Cutting planes from counting electrons and coupling spins: 10 electrons in 8 orbitals of triplet sulfurous acid with its O1–S–O4–H6 dihedral at 0°

Triplet sulfurous acid (H₂O₃S, SMILES OS(=O)O, with its heavy atoms numbered from the left), with its O1–S–O4–H6 dihedral at 0°. Bond lengths in Å: O1–S 1.80; S–O3 1.45; S–O4 1.78; O1–H5 0.96. We keep 10 electrons in 8 localized ROHF/cc-pVDZ orbitals of the triplet, and freeze the other 32. Filled in the mean field: 1 = σ(O1–H5), 2 = σ(S–O4), 3 = π(S–O3), 4 = p(O4). Half filled: 5 = σ*(O1–S–O4), 6 = π*(S–O3). Empty: 7 = σ*′(O1–S–O4), 8 = σ*(O1–H5).

H = Σ h_pq E_pq + ½ Σ (pq|rs)(E_pq E_rs − δ_qr E_ps), where E_pq = a_p†a_q + b_p†b_q, and a and b annihilate up and down electrons. Our bounds are for this finite model, defined by these rounded integrals, with h_pq = h_qp, (pq|rs) = (qp|rs) = (rs|pq) and all others zero. Repulsion integrals under 10 were replaced by their mean field. All energies are in millihartree.
h11 = −3582, h22 = −4183, h33 = −3259, h44 = −3652, h55 = −3494, h66 = −3195, h77 = −3223, h88 = −2269, h12 = −13, h15 = −92, h17 = −36, h18 = −208, h25 = −111, h27 = −17, h34 = −46, h36 = −180, h46 = 10, h57 = 145, h58 = 81, h78 = −23
(11|11) = 862, (11|22) = 200, (11|33) = 221, (11|44) = 146, (11|55) = 306, (11|66) = 254, (11|77) = 347, (11|88) = 704, (22|22) = 586, (22|33) = 297, (22|44) = 481, (22|55) = 448, (22|66) = 390, (22|77) = 416, (22|88) = 186, (33|33) = 578, (33|44) = 220, (33|55) = 269, (33|66) = 419, (33|77) = 348, (33|88) = 208, (44|44) = 731, (44|55) = 427, (44|66) = 277, (44|77) = 334, (44|88) = 139, (55|55) = 428, (55|66) = 345, (55|77) = 388, (55|88) = 272, (66|66) = 433, (66|77) = 379, (66|88) = 232, (77|77) = 440, (77|88) = 304, (88|88) = 669
(15|15) = 19, (17|17) = 14, (18|18) = 166, (23|23) = 12, (24|24) = 25, (25|25) = 113, (26|26) = 44, (27|27) = 52, (36|36) = 116, (45|45) = 17, (46|46) = 25, (56|56) = 41, (57|57) = 83, (58|58) = 11, (67|67) = 15
(11|15) = −15, (11|17) = 36, (11|18) = 103, (11|25) = −35, (11|36) = 20, (11|46) = 15, (11|57) = 119, (22|15) = 20, (22|18) = 17, (22|25) = 19, (22|27) = 30, (22|34) = 12, (22|36) = 71, (22|57) = −81, (22|58) = −17, (33|25) = −38, (33|27) = 25, (33|34) = −14, (33|36) = −113, (33|46) = 33, (44|15) = 17, (44|25) = 145, (44|27) = −51, (44|36) = 33, (44|46) = −89, (44|57) = −130, (44|58) = −13, (55|15) = 18, (55|18) = 48, (55|25) = 25, (55|27) = −18, (55|36) = 52, (55|46) = −16, (55|57) = −28, (55|58) = −16, (66|15) = 14, (66|18) = 22, (66|25) = −64, (66|27) = 28, (66|36) = 14, (66|46) = 29, (66|58) = −13, (77|15) = 20, (77|17) = 12, (77|18) = 58, (77|25) = −15, (77|27) = 12, (77|36) = 31, (77|57) = 12, (77|58) = −15, (88|15) = −25, (88|17) = 19, (88|18) = 23, (88|25) = −31, (88|36) = 14, (88|46) = 13, (88|57) = 96, (88|58) = 11, (88|78) = −12
(15|17) = 12, (15|18) = 11, (17|18) = 13, (17|57) = 10, (18|57) = 39, (18|58) = −23, (23|26) = 22, (23|56) = −19, (24|26) = 15, (24|45) = 14, (24|56) = −15, (25|27) = −43, (25|36) = −22, (25|46) = −42, (25|57) = −58, (26|35) = −18, (26|56) = −39, (27|46) = 21, (34|36) = 17, (35|56) = 17, (45|47) = −10, (46|57) = 23

How far can a lower bound on the energy E of the lowest triplet be raised by linear inequalities that can be derived by hand, with no new matrix conditions? The variational 2-RDM (two-electron reduced density matrix) lower bound, or bootstrap, is a semidefinite program. Its unknowns are the one- and two-body moments (expectation values), and it minimizes ⟨H⟩ under conditions that the true state meets. The moments that it finds, the minimizer, need not be those of any state. They can be taken real, and averaged over spin rotations and the changes of orbitals' signs that leave H unchanged. For an open shell, averaging over rotations makes the program smaller but the bound weaker. We start with the sum rules ⟨N⟩ = 10, ⟨E_pq N⟩ = 10⟨E_pq⟩ and ⟨S²⟩ = 2, and with ⟨O†O⟩ ≥ 0 for every O that removes two electrons (the P condition), adds two (Q) or moves one (G). At each step we try several further conditions, and keep the cheapest that gains at least nine tenths as much as the best.

For orbital 1, say, n1 = E11, m1 = 2 − n1, q1 = n1 − 1, S1 is its spin, and z1, s1 and d1 project on zero, single and double occupation. A configuration lists the number of electrons in each orbital. The upper bound comes from a truncated configuration-interaction (CI) trial state, here CISD (up to two electrons moved from 22221100), at −21574.085. Its main configurations, with their weights rounded down, are 22221100 98.1%, 02221102 0.54%, 21221110 0.45%, 21212200 0.25%, 22211200 0.12%, 12220111 0.09%. We build several such states with the help of full CI, which is affordable here, and pick one with a small error. Full CI also guides the search, by showing how much is left to gain. Numbers are computed in floating point unless they are called proved. Proved bounds are rounded outwards. Unproved energies and gains can be off by 1 in their last digit, as we round them so that they add up. Working uses the printed numbers, an expectation value given without working uses the unrounded moments, and a 0 may be a small number rounded.

Step 1. P, Q and G give −21579.884, which leaves a gap of 5.799. We show a few of the moments, rounded, in units of 10⁻⁴. We mostly pick ones that differ a lot from the trial state's, or that a test below depends on.
moment | meaning | trial state | minimizer
d7 | σ*′(O1–S–O4) doubly occupied | 10 | 62
q5 | excess electrons in σ*(O1–S–O4) | 16 | 91
m1n7 | holes in σ(O1–H5) times electrons in σ*′(O1–S–O4) | 15 | 189
m2n7 | holes in σ(S–O4) times electrons in σ*′(O1–S–O4) | 105 | 230
S5·S7 | spin correlation of σ*(O1–S–O4) and σ*′(O1–S–O4) | −27 | −55
S5·S8 | spin correlation of σ*(O1–S–O4) and σ*(O1–H5) | 0 | 32
E72² | a pair from σ(S–O4) to σ*′(O1–S–O4) | −596 | −1001
Against the trial state, the minimizer changes the terms of H that move no electrons by +8.67. Among the others, it saves most on moving a pair from σ(S–O4) to σ*′(O1–S–O4) (−2.11), then a pair from σ(O1–H5) to σ*(O1–H5) (−2.00), then an electron from σ(S–O4) to σ*′(O1–S–O4) (−1.99).

To find the numbered tests, we scan thousands of simple inequalities at the minimizer, and pick a few that it breaks, favouring short ones with a large estimated gain.

(1) W = S5·S7 − S6·S7 vanishes unless σ*′(O1–S–O4) has an unpaired electron. If only orbital 5 has one too, W ≥ −¾, and if only 6 has, W ≥ −¼. If both have, W is 0 in the quartet and ±½√3 in the doublets. So, rounding down, W ≥ −⅞ s7.
⟨⅞ s7 + S5·S7 − S6·S7⟩ = ⅞(23) + (−55) − 24 ≈ −59, which is impossible. The trial state gives 29.8. Mixing in 59/88.8 ≈ 66% of the trial state would repair it, so alone it can close at most that much of the gap.

(2) An odd number of electrons in σ(S–O4), σ*(O1–S–O4) and σ*′(O1–S–O4) leaves a net spin. With Y = m2 − q5 − n7 and T = S2 + S5 + S7, Y + 2Tz is odd, so its square is at least 1, and averaging over rotations gives 3Y² + 4T² ≥ 3.
⟨Y²⟩ = ⟨1 + m2 + n7 + 2 z2 − s5 + 2 d7 − 2 m2q5 − 2 m2n7 + 2 q5n7⟩ = 10000 + 129 + 147 + 2(46) − 9902 + 2(62) − 2(36) − 2(230) + 2(3) = 64
⟨T²⟩ = ⟨¾ s2 + ¾ s5 + ¾ s7 + 2 S2·S5 + 2 S2·S7 + 2 S5·S7⟩ = ¾(37) + ¾(9902) + ¾(23) + 2(−47) + 2(6) + 2(−55) = 7279.5
⟨3Y² + 4T² − 3⟩ = 3(64) + 4(7279.5) − 30000 = −690, which is impossible. The trial state gives 22.7.

(3) The spin of σ*(O1–S–O4) can couple to σ*(O1–H5) only while that holds one electron, and S5·S8 is −¾ in a singlet and ¼ in a triplet. So S5·S8 ≤ ¼ s8.
⟨¼ s8 − S5·S8⟩ = ¼(22) − 32 = −26.5, which is impossible. The trial state gives 3.

A condition's cost is its number of Lagrange multipliers: one for an equation or inequality, and r(r + 1)/2 for each spin block with r rows, which makes 6304 for P, Q and G. Its gain is the rise in the bound when we add it and solve again.
condition | cost | gain
(1) alone | 1 | 0.280
(2) alone | 1 | 0.620
(3) alone | 1 | 0.115
(1), (2) and (3) | 3 | 0.808
(2) for every choice of orbitals | 56 | 0.705
(3) for every choice of orbitals | 56 | 0.669
(1) for every choice of orbitals | 336 | 0.867
We keep (1), (2) and (3), and the gap falls to 4.991.

Step 2.
moment | meaning | trial state | minimizer
m1n7 | holes in σ(O1–H5) times electrons in σ*′(O1–S–O4) | 15 | 200
n7n8 | electrons in σ*′(O1–S–O4) times electrons in σ*(O1–H5) | 11 | 173
S1·S6 | spin correlation of σ(O1–H5) and π*(S–O3) | 1 | 36
S6·S8 | spin correlation of π*(S–O3) and σ*(O1–H5) | 0 | 37
E81² | a pair from σ(O1–H5) to σ*(O1–H5) | −1468 | −1575

(4) W = S1·S8 − 2 S1·S6 vanishes unless σ(O1–H5) has an unpaired electron. If only orbital 8 has one too, W ≥ −¾, and if only 6 has, W ≥ −½. If both have, W is −¼ in the quartet and ¼ ± ½√7 in the doublets. So, rounding down, W ≥ −(9/8) s1.
⟨(9/8) s1 + S1·S8 − 2 S1·S6⟩ = (9/8)(15) + (−11) − 2(36) ≈ −66, which is impossible. The trial state gives 5.3.

(5) An odd number of electrons in π*(S–O3) leaves a net spin. With Y = q6 and T = 2 S1 − S6 + 2 S8, Y + 2Tz is odd, so 3Y² + 4T² ≥ 3.
⟨Y²⟩ = ⟨1 − s6⟩ = 10000 − 9915 = 85
⟨T²⟩ = ⟨3 s1 + ¾ s6 + 3 s8 − 4 S1·S6 + 8 S1·S8 − 4 S6·S8⟩ = 3(15) + ¾(9915) + 3(21) − 4(36) + 8(−11) − 4(37) ≈ 7164
⟨3Y² + 4T² − 3⟩ = 3(85) + 4(7164) − 30000 = −1089, which is impossible. The trial state gives 36.

(6) Let T = S1 + S8, the spin of σ(O1–H5) and σ*(O1–H5), and R = S − T. They must couple to spin 1, so T·S = ½(S² + T² − R²) is 0 if T² = 0, and otherwise has these ranges: T² = ¾, −½ to 1; T² = 2, −1 to 2. So 4 T² − 3 T·S ≥ 0.
⟨T²⟩ = ⟨¾ s1 + ¾ s8 + 2 S1·S8⟩ = ¾(15) + ¾(21) + 2(−11) = 5
⟨T·R⟩ = ⟨S1·S2 + S1·S3 + S1·S4 + S1·S5 + S1·S6 + S1·S7 + S2·S8 + S3·S8 + S4·S8 + S5·S8 + S6·S8 + S7·S8⟩ = −7 + 1 + (−4) + 13 + 36 + 12 + 11 + (−1) + 9 + 5 + 37 + (−10) = 102
With T·S = T² + T·R, ⟨4 T² − 3 T·S⟩ = ⟨T² − 3 T·R⟩ = 5 − 3(102) = −301, which is impossible. The trial state gives 3.

condition | cost | gain
(4) alone | 1 | 0.128
(5) alone | 1 | 0.269
(6) alone | 1 | 0.421
(4), (5) and (6) | 3 | 0.421
(6) for every choice of orbitals | 28 | 0.452
(5) for every choice of orbitals | 168 | 0.322
(4) for every choice of orbitals | 336 | 0.371
We keep (6) alone, and the gap falls to 4.570.

Step 3. The unit is now 10⁻⁵.
moment | meaning | trial state | minimizer
q6 | excess electrons in π*(S–O3) | 495 | 157
m1m2 | holes in σ(O1–H5) times holes in σ(S–O4) | 2 | 1560
m1n7 | holes in σ(O1–H5) times electrons in σ*′(O1–S–O4) | 146 | 1889
S6·S7 | spin correlation of π*(S–O3) and σ*′(O1–S–O4) | 130 | 350
E72² | a pair from σ(S–O4) to σ*′(O1–S–O4) | −5960 | −9472

(7) X = m3 + m4 − q5 − q6, or 6 less the electrons in π(S–O3), p(O4), σ*(O1–S–O4) and π*(S–O3), takes integer values, so X² ≥ X.
⟨X⟩ = ⟨m3 + m4 − q5 − q6⟩ = 58 + 800 − 172 − 157 = 529
⟨X²⟩ = ⟨2 + m3 + m4 + 2 z3 + 2 z4 − s5 − s6 + 2 m3m4 − 2 m3q5 − 2 m3q6 − 2 m4q5 − 2 m4q6 + 2 q5q6⟩ = 200000 + 58 + 800 + 2(9) + 2(27) − 99735 − 99553 + 2(46) − 2(28) − 2(51) − 2(363) − 2(445) + 2(162) = 284
⟨½X(X − 1)⟩ = ½(284) − ½(529) = −122.5, which is impossible. The trial state gives 343. So alone it can close at most 122.5/465.5 ≈ 26% of the gap.

(8) An odd number of electrons in σ(O1–H5), σ*′(O1–S–O4) and σ*(O1–H5) leaves a net spin. With Y = m1 − n7 − n8 + 1 and T = S1 + S7 + S8, Y + 2Tz is odd, so 3Y² + 4T² ≥ 3.
⟨Y²⟩ = ⟨1 + 3 m1 − n7 − n8 + 2 z1 + 2 d7 + 2 d8 − 2 m1n7 − 2 m1n8 + 2 n7n8⟩ = 100000 + 3(1483) − 1724 − 1481 + 2(673) + 2(483) + 2(648) − 2(1889) − 2(2752) + 2(1584) = 98738
⟨T²⟩ = ⟨¾ s1 + ¾ s7 + ¾ s8 + 2 S1·S7 + 2 S1·S8 + 2 S7·S8⟩ = ¾(137) + ¾(757) + ¾(186) + 2(133) + 2(−105) + 2(−168) = 530
⟨3Y² + 4T² − 3⟩ = 3(98738) + 4(530) − 300000 = −1666, which is impossible. The trial state gives 87.

(9) The spin of π*(S–O3) can couple to σ*′(O1–S–O4) only while that holds one electron. So S6·S7 ≤ ¼ s7.
⟨¼ s7 − S6·S7⟩ = ¼(757) − 350 ≈ −161, which is impossible. The trial state gives 69. So alone it can close at most 161/230 ≈ 70% of the gap.

condition | cost | gain
(7) alone | 1 | 0.031
(8) alone | 1 | 0.076
(9) alone | 1 | 0.094
(8) for every choice of orbitals | 56 | 0.076
(9) for every choice of orbitals | 56 | 0.114
(5) for every choice of orbitals | 168 | 0.003
(4) for every choice of orbitals | 336 | 0.080
The last addition has cut the gain of (5) for every choice of orbitals from 0.322 to 0.003. We keep (9) for every choice of orbitals, and the gap falls to 4.456.

Step 4. The unit is now 10⁻⁴.
moment | meaning | trial state | minimizer
z2 | σ(S–O4) empty | 17 | 40
m1m2 | holes in σ(O1–H5) times holes in σ(S–O4) | 0 | 154
m1n7 | holes in σ(O1–H5) times electrons in σ*′(O1–S–O4) | 15 | 190
m4q5 | holes in p(O4) times excess electrons in σ*(O1–S–O4) | 21 | 40
E72² | a pair from σ(S–O4) to σ*′(O1–S–O4) | −596 | −939
Against the trial state, the minimizer changes the terms of H that move no electrons by +5.70. Among the others, it saves most on moving a pair from σ(S–O4) to σ*′(O1–S–O4) (−1.78), then an electron from σ(S–O4) to σ*′(O1–S–O4) (−1.26), then a pair from σ(O1–H5) to σ*(O1–H5) (−1.14).

(10) An odd number of electrons in σ(O1–H5), π(S–O3), σ*′(O1–S–O4) and σ*(O1–H5) leaves a net spin. With Y = m1 + m3 − n7 − n8 + 1 and T = S1 + S3 + S7 + S8, Y + 2Tz is odd, so 3Y² + 4T² ≥ 3.
⟨Y²⟩ = ⟨1 + 3 m1 + 3 m3 − n7 − n8 + 2 z1 + 2 z3 + 2 d7 + 2 d8 + 2 m1m3 − 2 m1n7 − 2 m1n8 − 2 m3n7 − 2 m3n8 + 2 n7n8⟩ = 10000 + 3(148) + 3(6) − 166 − 147 + 2(67) + 2(1) + 2(47) + 2(64) + 2(10) − 2(190) − 2(274) − 2(11) − 2(9) + 2(161) = 9881
⟨T²⟩ = ⟨¾ s1 + ¾ s3 + ¾ s7 + ¾ s8 + 2 S1·S3 + 2 S1·S7 + 2 S1·S8 + 2 S3·S7 + 2 S3·S8 + 2 S7·S8⟩ = ¾(14) + ¾(5) + ¾(72) + ¾(18) + 2(0) + 2(3) + 2(−11) + 2(0) + 2(0) + 2(−6) ≈ 54
⟨3Y² + 4T² − 3⟩ = 3(9881) + 4(54) − 30000 = −141, which is impossible. The trial state gives 10.6.

(11) X = m4 − q5, or 3 less the electrons in p(O4) and σ*(O1–S–O4), takes integer values, so X² ≥ X.
⟨X⟩ = ⟨m4 − q5⟩ = 84 − 19 = 65
⟨X²⟩ = ⟨1 + m4 + 2 z4 − s5 − 2 m4q5⟩ = 10000 + 84 + 2(3) − 9971 − 2(40) = 39
⟨½X(X − 1)⟩ = ½(39) − ½(65) = −13, which is impossible. The trial state gives 14.7. So alone it can close at most 13/27.7 ≈ 47% of the gap.

(12) W = S2·S5 − S2·S4 vanishes unless σ(S–O4) has an unpaired electron. If only orbital 5 has one too, W ≥ −¾, and if only 4 has, W ≥ −¼. If both have, W is 0 in the quartet and ±½√3 in the doublets. So, rounding down, W ≥ −⅞ s2.
⟨⅞ s2 + S2·S5 − S2·S4⟩ = ⅞(39) + (−33) − 9 ≈ −7.9, which is impossible. The trial state gives 40. So alone it can close at most 7.9/47.9 ≈ 16% of the gap.

condition | cost | gain
(10) alone | 1 | 0.046
(11) alone | 1 | 0.029
(12) alone | 1 | 0.015
(10), (11) and (12) | 3 | 0.080
(11) for every choice of orbitals | 28 | 0.057
(8) for every choice of orbitals | 56 | 0.068
(12) for every choice of orbitals | 336 | 0.024
(4) for every choice of orbitals | 336 | 0.011
We keep (10), (11) and (12), and the gap falls to 4.376.

Step 5.
moment | meaning | trial state | minimizer
q6 | excess electrons in π*(S–O3) | 50 | 20
s6 | π*(S–O3) singly occupied | 9950 | 9961
m1n7 | holes in σ(O1–H5) times electrons in σ*′(O1–S–O4) | 15 | 200
n7n8 | electrons in σ*′(O1–S–O4) times electrons in σ*(O1–H5) | 11 | 180
E72² | a pair from σ(S–O4) to σ*′(O1–S–O4) | −596 | −924

(13) X = m4 − q6, or 3 less the electrons in p(O4) and π*(S–O3), takes integer values, so X² ≥ X.
⟨X⟩ = ⟨m4 − q6⟩ = 83 − 20 = 63
⟨X²⟩ = ⟨1 + m4 + 2 z4 − s6 − 2 m4q6⟩ = 10000 + 83 + 2(3) − 9961 − 2(43) = 42
⟨½X(X − 1)⟩ = ½(42) − ½(63) = −10.5, which is impossible. The trial state gives 0.8.

(14) An odd number of electrons in σ(O1–H5), σ*′(O1–S–O4) and σ*(O1–H5) leaves a net spin. With Y = m1 − n7 − n8 + 1 and T = S1 − S7 + S8, Y + 2Tz is odd, so 3Y² + 4T² ≥ 3.
⟨Y²⟩ = ⟨1 + 3 m1 − n7 − n8 + 2 z1 + 2 d7 + 2 d8 − 2 m1n7 − 2 m1n8 + 2 n7n8⟩ = 10000 + 3(148) − 163 − 147 + 2(67) + 2(46) + 2(65) − 2(200) − 2(275) + 2(180) = 9900
⟨T²⟩ = ⟨¾ s1 + ¾ s7 + ¾ s8 − 2 S1·S7 + 2 S1·S8 − 2 S7·S8⟩ = ¾(15) + ¾(72) + ¾(18) − 2(4) + 2(−11) − 2(0) ≈ 49
⟨3Y² + 4T² − 3⟩ = 3(9900) + 4(49) − 30000 = −104, which is impossible. The trial state gives 20.9. So alone it can close at most 104/124.9 ≈ 83% of the gap.

A triangle inequality says that the probabilities of an occupation pattern on three spin orbitals and of its opposite have a nonnegative sum.
condition | cost | gain
(13) alone | 1 | 0.015
(14) alone | 1 | 0.040
(13) for every choice of orbitals | 28 | 0.015
(8) for every choice of orbitals | 56 | 0.021
(14) for every choice of orbitals | 168 | 0.044
(4) for every choice of orbitals | 336 | 0.003
all triangle inequalities | 1120 | 0.063
We keep all triangle inequalities, and the gap falls to 4.313.

Erdahl's T1 condition is ⟨O†O + OO†⟩ ≥ 0 for any sum O of products of three annihilators. The three-body terms cancel. T2 is like T1, but for products of a creator followed by two annihilators. T2′ extends T2 by letting each of its two squares add its own single annihilators, on any of the same orbitals, to O.
These five additions cost 1183, and close 26% of the gap. Leaving out each addition in turn would lose 0.000, 0.092, 0.096, 0.018 and 0.063. So (1), (2) and (3) could now be dropped. For comparison, P, Q and G would leave 2.844 with all of T1 at a cost of 15792, or 0.482 with all of T2′ at a cost of 164856. On top of all of T2′, our inequalities would add next to nothing.

For the member of the multiplet with Sz = S, which S₊ annihilates, instead of the average over rotations, P, Q and G alone would cost 18200 and leave an energy gap of 1.344.

For the conditions that we kept, the Lagrange multipliers write H as a constant plus terms with nonnegative expectation values (a sum-of-squares certificate, too long to print). Rounding them and the trial state, checking in exact arithmetic and rounding the result outwards proves −21578.398 ≤ E ≤ −21574.085.
Evaluating the certificate in the trial state shows where the remaining gap is, rounded so as to add up: 0.316 in P, 1.370 in Q, 2.326 in G, 0.018 in (1), (2) and (3), 0.008 in (6), 0.066 in (9) for every choice of orbitals, 0.168 in (10), (11) and (12) and 0.041 in all triangle inequalities. Full CI gives −21574.404, so 0.319 of the gap is the trial state's own error.